Free energy of a mixed-spin Heisenberg cluster of six sites

Quantum spins a, d, e, f of size 3/2 and b, c of size 1/2 have H = ΣJ S·S′ = a·b + a·c + b·d + b·f + c·d + c·f − (a·d + b·c + e·f). With ħ and Boltzmann's constant 1, bound F = −T ln Z at T = 2.

Bounds are rounded outwards (lower ones down, upper ones up), and the gaps between them come from the printed numbers.

There are 4⁴ × 2² = 1024 states. With X = S(S + 1) = 15/4 and 3/4, the means mₙ of Hⁿ over them are m₁ = 0, m₂ = ΣJ²XX′/3 = (6×(3/4)×(15/4) + 2×(15/4)² + (3/4)²)/3 = 243/16 and, with five triangles, abc, abd, acd, bcd and bcf, m₃ = (2/3)ΣΠ(JX) − ΣJ³XX′/6 = (2/3)(−3×135/64 − 2×675/64) − (−189/16)/6 = −261/16. Exact integer traces give the next ones as 160941/256, −245445/128, 159090543/4096, −815258871/4096.

Adding angular momenta, b·(a + d + f) ≥ −11/4, c·(a + d + f) ≥ −11/4, −a·d ≥ −9/4, −b·c ≥ −1/4 and −e·f ≥ −9/4, so H ≥ −41/4. Likewise b·(a + d + f) ≤ 9/4, c·(a + d + f) ≤ 9/4, −a·d ≤ 15/4, −b·c ≤ 3/4 and −e·f ≤ 15/4, so H ≤ 51/4.

Z/1024 is the mean over the spectrum of φ(x) = exp(−(1/2)x), whose derivatives alternate in sign. A Gauss, Radau or Lobatto rule replaces the spectrum by a few weighted nodes with the same first K moments. It fixes none, one or both of those two ends as nodes, and the others are the roots of an orthogonal polynomial. By Hermite's remainder it overestimates Z if it has a node at −41/4, and otherwise underestimates it.
K = 2: Radau gives (243/1924) φ(−41/4) + 0.8737 φ(243/164) ≈ 21.24 + 0.42, so F ≥ −20.014.
   Radau gives (289/316) φ(−81/68) + (27/316) φ(51/4) ≈ 1.659 + 0.0001, so F ≤ −14.875.
K = 3: Lobatto gives 0.08590 φ(−41/4) + 0.8774 φ(579/1232) + 0.03672 φ(51/4) ≈ 14.45 + 0.69 + 6×10⁻⁵, so F ≥ −19.298.
   Gauss, from the roots of 432x² + 464x − 6561, gives 0.4317 φ(−4.471) + 0.5683 φ(3.397) ≈ 4.037 + 0.104, so F ≤ −16.704.
K = 4: Radau, from the roots of 163536x² − 356840x − 1694709, gives 0.041213 φ(−41/4) + 0.5711 φ(−2.308) + 0.3877 φ(4.490) ≈ 6.931 + 1.811 + 0.041, so F ≥ −18.209.
   Radau, from the roots of 556656x² + 1701832x − 7139223, gives 0.320404 φ(−5.42245) + 0.66708 φ(2.3652) + 0.01252 φ(51/4) ≈ 4.8213 + 0.2044 + 2×10⁻⁵, so F ≤ −17.092.
K = 5: Lobatto, from the roots of x² − 0.57310x − 11.119, gives 0.03349 φ(−41/4) + 0.4802 φ(−3.060) + 0.4813 φ(3.633) + 0.005033 φ(51/4) ≈ 5.632 + 2.218 + 0.078 + 9×10⁻⁶, so F ≥ −18.004.
   Gauss, from the roots of x³ + 2.61383x² − 38.5868x − 23.3850, gives 0.138188 φ(−7.40077) + 0.60533 φ(−0.58789) + 0.2565 φ(5.375) ≈ 5.5915 + 0.8122 + 0.0175, so F ≤ −17.582.
K = 6: Radau, from the roots of x³ − 2.18130x² − 28.1237x + 26.3064, gives 0.023333 φ(−41/4) + 0.26391 φ(−4.8073) + 0.54568 φ(0.89856) + 0.16708 φ(6.0900) ≈ 3.924 + 2.920 + 0.348 + 0.008, so F ≥ −17.812.
   Radau, from the roots of x³ + 4.73898x² − 32.0898x − 50.6405, gives 0.10365 φ(−7.9685) + 0.5548 φ(−1.379) + 0.3394 φ(4.609) + 0.002106 φ(51/4) ≈ 5.571 + 1.106 + 0.034 + 4×10⁻⁶, so F ≤ −17.670.

Twenty traces took 0.5 s. Gaps are relative to −T ln 1024 − F, which is 3.90 at the last row's midpoint, and K = 11 is skipped.
K | F ≥ | F ≤ | gap
6 | −17.812 | −17.670 | 3.6%
7 | −17.786 | −17.747 | 1.0%
8 | −17.768 | −17.757 | 0.28%
9 | −17.7654 | −17.7630 | 0.062%
10 | −17.76406 | −17.76356 | 0.013%
12 | −17.763867 | −17.763849 | 0.00046%
13 | −17.7638624 | −17.7638595 | 7.4×10⁻⁵%
For the lower bound at K = 6, the bond-by-bond floor −49/4 gives −17.904, and the floor −10.19 from a certified diagonalization gives −17.809.

The susceptibility has χT = tr M²e^(−H/T)/Z, with M = ΣSᶻ. The same rules bound that trace, on the spectrum weighted by M², and it is divided by the opposite bound on Z. The mean of M² over all states is ΣX/3 = 11/2, that of M²H is (2/9)ΣJXX′ = −21/8, and higher powers of H give 2481/32, −27891/128, 1741631/512, −39241401/2048. With K = 12:
T | F ≥ | F ≤ | χT ≥ | χT ≤
8 | −56.438 | −56.437 | 5.787 | 5.788
4 | −29.734 | −29.733 | 6.033 | 6.034
2 | −17.764 | −17.763 | 6.625 | 6.626
1 | −13.222 | −13.217 | 7.81 | 7.86
1/2 | −11.55 | −11.48 | 8.26 | 9.95